The transverse-field Ising model on a pair of 6-rings joined through a linking site, at Γ = 2

With Pauli matrices on 13 sites, H = C − Γ Σ Xᵢ and C = Σ J ZᵢZⱼ over 14 bonds:
J = 2 on 5–6, 7–8, 7–12
J = 1 on 1–6, 2–3, 4–5, 7–13
J = −1 on 1–2, 1–13, 3–4, 8–9, 9–10, 10–11, 11–12
Bound the lowest energy E₀.

Bounds are rounded outwards (lower ones down, upper ones up), and the values g(b) are rounded down before they are summed. Errors come from the printed bounds.

C is least, −17, in 2 configurations, such as {3,4,6,7} down. So −17 − 13×2 = −43 ≤ E₀ ≤ −26, the energy with every X = 1. Give each site half of its bonds' energy, of size at most ½Σ|J|. Xᵢ anticommutes with that, so E₀ ≥ −7×√(2² + 1²) − 5×√(2² + 1.5²) − √(2² + 2.5²) ≥ −31.355.

No off-diagonal element is positive, so E₀ ≥ min Hψ/ψ over configurations, for any ψ > 0 (Barta). Take ψ = r^(C/2) with r = 0.796. If flipping site i raises C by 2bᵢ, then Hψ/ψ = Σ g(bᵢ) with g(b) = −b/2 − 2×0.796ᵇ, which is at least −3.14 at b = 5, −2.509 at 3, −2.268 at 2, −2.092 at 1, −2 at 0, −2.013 at −1, −2.157 at −2, −2.466 at −3, −3.759 at −5. The worst configuration at each value of C:
C | configurations | down spins of the worst | Hψ/ψ
−17 | 2 | {3,4,6,7} | g(5) + 5g(3) + 7g(2) ≥ −31.561
−15 | 4 | {1,2,5,7} | g(5) + 4g(3) + 6g(2) + g(1) + g(0) ≥ −30.876
−13 | 34 | {4,6,7} | g(5) + 5g(3) + 4g(2) + 2g(0) + g(−2) ≥ −30.914
−11 | 90 | {3…7} | g(5) + 3g(3) + 6g(2) + g(0) + g(−1) + g(−3) ≥ −30.754
−9 | 218 | {2,3,6,7} | g(5) + 3g(3) + 4g(2) + 2g(1) + 3g(−2) ≥ −30.394
−7 | 550 | {3,4,6} | 3g(3) + 6g(2) + g(0) + 2g(−1) + g(−5) ≥ −30.92
−5 | 838 | {1,2,5} | 2g(3) + 6g(2) + g(1) + 2g(−1) + g(−2) + g(−5) ≥ −30.66
−3 | 1022 | {3,4,6,9,10,11} | 3g(3) + 4g(2) + 3g(0) + 2g(−3) + g(−5) ≥ −31.29
−1 | 1338 | {1,2,5,9,10,11} | 2g(3) + 4g(2) + g(1) + 2g(0) + g(−2) + 2g(−3) + g(−5) ≥ −31.03
1 | 1338 | {3,4,6,9,11} | 3g(3) + 3g(2) + g(0) + 3g(−2) + 2g(−3) + g(−5) ≥ −31.493
3 | 1022 | {1,2,5,9,11} | 2g(3) + 3g(2) + g(1) + 4g(−2) + 2g(−3) + g(−5) ≥ −31.233
5 | 838 | {4,6,9,11} | 3g(3) + 3g(0) + 4g(−2) + 2g(−3) + g(−5) ≥ −30.846
7 | 550 | {1,3,4,6,9,11} | g(3) + 2g(2) + g(1) + g(0) + 4g(−2) + 3g(−3) + g(−5) ≥ −30.922
9 | 218 | {1,3,4,5,6,9,10,11} | 2g(2) + 4g(0) + g(−2) + 5g(−3) + g(−5) ≥ −30.782
11 | 90 | {1,4,6,9,11} | g(3) + g(1) + g(0) + 6g(−2) + 3g(−3) + g(−5) ≥ −30.7
13 | 34 | {1,3,4,5,6,9,11} | g(2) + 2g(0) + 4g(−2) + 5g(−3) + g(−5) ≥ −30.985
15 | 4 | {2,3,9,11} | g(0) + g(−1) + 6g(−2) + 4g(−3) + g(−5) ≥ −30.578
17 | 2 | {1,4,5,6,9,11} | 7g(−2) + 5g(−3) + g(−5) ≥ −31.188
So Barta's bound is E₀ ≥ −31.561.

The eigenvector certifies −28.99633 ≤ E₀ ≤ −28.99632. It has mean X ≈ 0.87, and weight ≈ 0.022 on the 2 minima of C. Optimized Barta and Rayleigh bounds, with sizes counted after symmetry, and errors from that upper end relative to the 2.99632 that it gains below −26:
  log ψ ∝ C (1 parameter): −31.528 (84%) and −28.873 (4.1%)
  a weight per bond (11 parameters): −31.243 (75%) and −28.876 (4.0%)
  + ZᵢZⱼ at distance 2 (25 parameters, 1 s): −29.675 (23%) and −28.982 (0.48%)
  + all ZᵢZⱼ (58 parameters, 4 s): −29.262 (8.9%) and −28.9939 (0.081%)
  + any function of each bᵢ (60 parameters, 2 s): −29.190 (6.5%) and −28.9948 (0.051%)
Minimizing ⟨H⟩ subject only to ⟨O†O⟩ ≥ 0 needs no enumeration. It gives −29.217 (7.4%; 185 moments) with O spanned by 1 and single Paulis, −29.217 (7.4%; 337 moments) with bond ZZ too and −29.012 (0.52%; 1813 moments, 3 s) with all bond strings.

The two simple lower bounds at other fields, each retuned:
Γ | anticommutation ≥ | r | Barta ≥ | E₀ ≤
0.25 | −17.34 | 0.49 | −17.58 | −17.16
1 | −21.61 | 0.681 | −21.98 | −19.77
3 | −42.82 | 0.852 | −42.89 | −40.94
10 | −131.22 | 0.9514 | −131.23 | −130.57